Lehmann's bounds on two ¹A′ levels of BLiH⁷⁺ (isosceles triangle with apex angle 90°, R = 0.8 bohr)

Two electrons move in the continuum around fixed nuclei: B and Li are each a distance R from H, at an angle of 90°, where R = 0.8. In atomic units Ĥ = h₁ + h₂ + 1/r₁₂, with h = −∇²/2 − 5/r_B − 1/r_H − 3/r_Li. Energies omit the nuclear repulsion, 3/0.8 + 5/0.8 + 15/1.1314 ≈ 23.258. The point group is Cs, with B at (0.44, 0, 0), H at (−0.20, −0.48, 0) and Li at (−0.68, 0.16, 0). In the sector ¹A′ (totally symmetric), the levels are E₀ ≤ E₁ ≤ …, with each multiplet counted once. Enclose the lowest few together.

Energy bounds are rounded outwards (lower ones and ρ down, upper ones up), and certified gaps are rounded up. The height above E₀ and its percentage come from the printed bounds.

The states of h below −1.97 are counted by the eigenvalues above 1 of its Birman–Schwinger kernel. Expanding that in 1950 Sturmians, with a bound on the rest, shows that eigenvalue number 30 is at most 0.972, so there are only 29: 19×a′ + 10×a″. Gaussian orbitals |i⟩ approximate those, and 4×a′ + 2×a″ more allow for correlation. Bounds on their residuals prove h ≥ Σ eᵢ|i⟩⟨i| − 1.97(1 − P), where P projects on all 35. These are the main ones used below, with their radius about the centre of charge, their mean inverse distance from each kind of centre (which shows where they sit) and their e:

orbital | √⟨r²⟩ | ⟨1/r_B⟩ | ⟨1/r_H⟩ | ⟨1/r_Li⟩ | e
1a′ | 0.543 | 4.96 | 1.29 | 0.91 | −16.484
2a′ | 0.762 | 1.16 | 1.48 | 2.91 | −10.340
3a′ | 0.886 | 1.34 | 1.82 | 1.16 | −7.120
4a′ | 0.97 | 1.41 | 1.09 | 1.47 | −5.872
5a′ | 1.3 | 1.38 | 0.80 | 0.68 | −5.668
6a′ | 1.3 | 0.97 | 1.06 | 1.00 | −4.624
7a′ | 1.6 | 0.74 | 0.74 | 0.98 | −4.300

Without repulsion a configuration has its bare energy, the sum of its e. A state with an electron outside P is only known to lie above −16.484 − 1.97 = −18.454, a ceiling on every bound from these orbitals. Bazley's projection restores part of the repulsion: by Cauchy–Schwarz, 1/r₁₂ is at least the operator that is (Q r₁₂ Q)⁻¹ on a set Q of configurations and 0 elsewhere, so that replacement lowers every level.

Alone in Q, a configuration is lifted by 1/⟨r₁₂⟩, which is less than its true ⟨1/r₁₂⟩, while the others stay at their bare energies. The lowest few are:

sector | configuration | bare | ⟨r₁₂⟩ | bare + 1/⟨r₁₂⟩ | ⟨1/r₁₂⟩
¹A′ | (1a′)² | −16.484 − 16.484 = −32.968 | 0.4442 | −30.72 | 3.09
¹A′ | 1a′ 2a′ | −16.484 − 10.340 = −26.824 | 1.058 | −25.88 | 1.19
¹A′ | 1a′ 3a′ | −16.484 − 7.120 = −23.604 | 0.9293 | −22.53 | 1.40
¹A′ | 1a′ 4a′ | −16.484 − 5.872 = −22.356 | 0.9952 | −21.35 | 1.44
¹A′ | 1a′ 5a′ | −16.484 − 5.668 = −22.152 | 1.078 | −21.22 | 1.30
¹A′ | 1a′ 6a′ | −16.484 − 4.624 = −21.108 | 1.338 | −20.36 | 0.984
¹A′ | 1a′ 7a′ | −16.484 − 4.300 = −20.784 | 1.714 | −20.20 | 0.729

That projection supplies a ρ ≤ Eₙ. Take the lowest n Ritz functions ψ of K correlated Gaussians, with upper bounds λ and residuals r = (Ĥ − λ)ψ. If their matrix of (Ĥ − x)(Ĥ − ρ) has k negative eigenvalues, then at least k levels lie between x and ρ, so Eₙ₋ₖ > x. That is Lehmann's bound. Even with half its kinetic energy, h is certified to stay above −32. So with T the electrons' kinetic energy and any s > 0, Ĥ + c ≥ (T + s)/2 for c = 64 + s/2. Dividing the product by Ĥ + c gives a weighted bound, in which (ρ + c)μ takes the place of ‖r‖² when x is near λ, for a certified μ ≥ 2⟨r|(T + s)⁻¹|r⟩. For comparison, "one by one" estimates the gap from applying that to single functions from the top down, each taking as its ρ the better of the result for the level above and Bazley's bound on it.

¹A′ has 23·24/2 (a′⊗a′) + 12·13/2 (a″⊗a″) = 354 configurations. With Q made from the lowest orbitals:

orbitals | size of Q | E₀ ≥ | E₁ ≥ | E₂ ≥
1 | 1 | −30.717 | −26.824 | −23.604
2 | 3 | −30.681 | −25.843 | −23.604
3 | 6 | −30.671 | −25.836 | −22.509
4 | 7 | −30.667 | −25.836 | −22.509
6 | 16 | −30.601 | −25.792 | −22.507
9 | 31 | −30.589 | −25.779 | −22.483
13 | 55 | −30.586 | −25.778 | −22.450
29 | 245 | −30.561 | −25.765 | −22.433
32 | 308 | −30.383 | −25.734 | −22.410
35 | 354 | −30.338 | −25.729 | −22.365

Take n = 2, ρ = −22.365, s = 20 and c = 74. In brackets is each Ritz value's gap to its weighted lower bound, with both rounded outwards:

K | λ₀ | λ₁ | seconds
8 | −29.808 (2.448) | −25.410 (5.353) | 0.2
16 | −29.970 (0.501) | −25.582 (1.416) | 0.5
32 | −29.996 (0.095) | −25.621 (0.335) | 1
64 | −30.002 (0.014) | −25.631 (0.048) | 2.8
128 | −30.0027 (0.0015) | −25.6330 (0.0063) | 6.9
256 | −30.00283 (0.00021) | −25.63320 (0.00076) | 27

At K = 256, the certified gaps compare with the estimates from the matrix's diagonal alone:

level | ‖r‖²/(ρ − λ) | unweighted gap | μ(ρ + c)/(ρ − λ) | weighted gap | one by one
E₀ | 5.04/7.63783 ≈ 0.66 | 0.67 | 2.97×10⁻⁵·51.635/7.63783 ≈ 0.00020 | 0.00021 | 0.00033
E₁ | 3.63/3.26820 ≈ 1.1 | 1.2 | 4.74×10⁻⁵·51.635/3.26820 ≈ 0.00075 | 0.00076 | 0.00075

level | leading configurations (uncertified) | best enclosure | height above E₀
E₀ | (1a′)² 98% | [−30.00304, −30.00283] | —
E₁ | 1a′ 2a′ 98% | [−25.63396, −25.63320] | [4.36887, 4.36984] (±0.011%)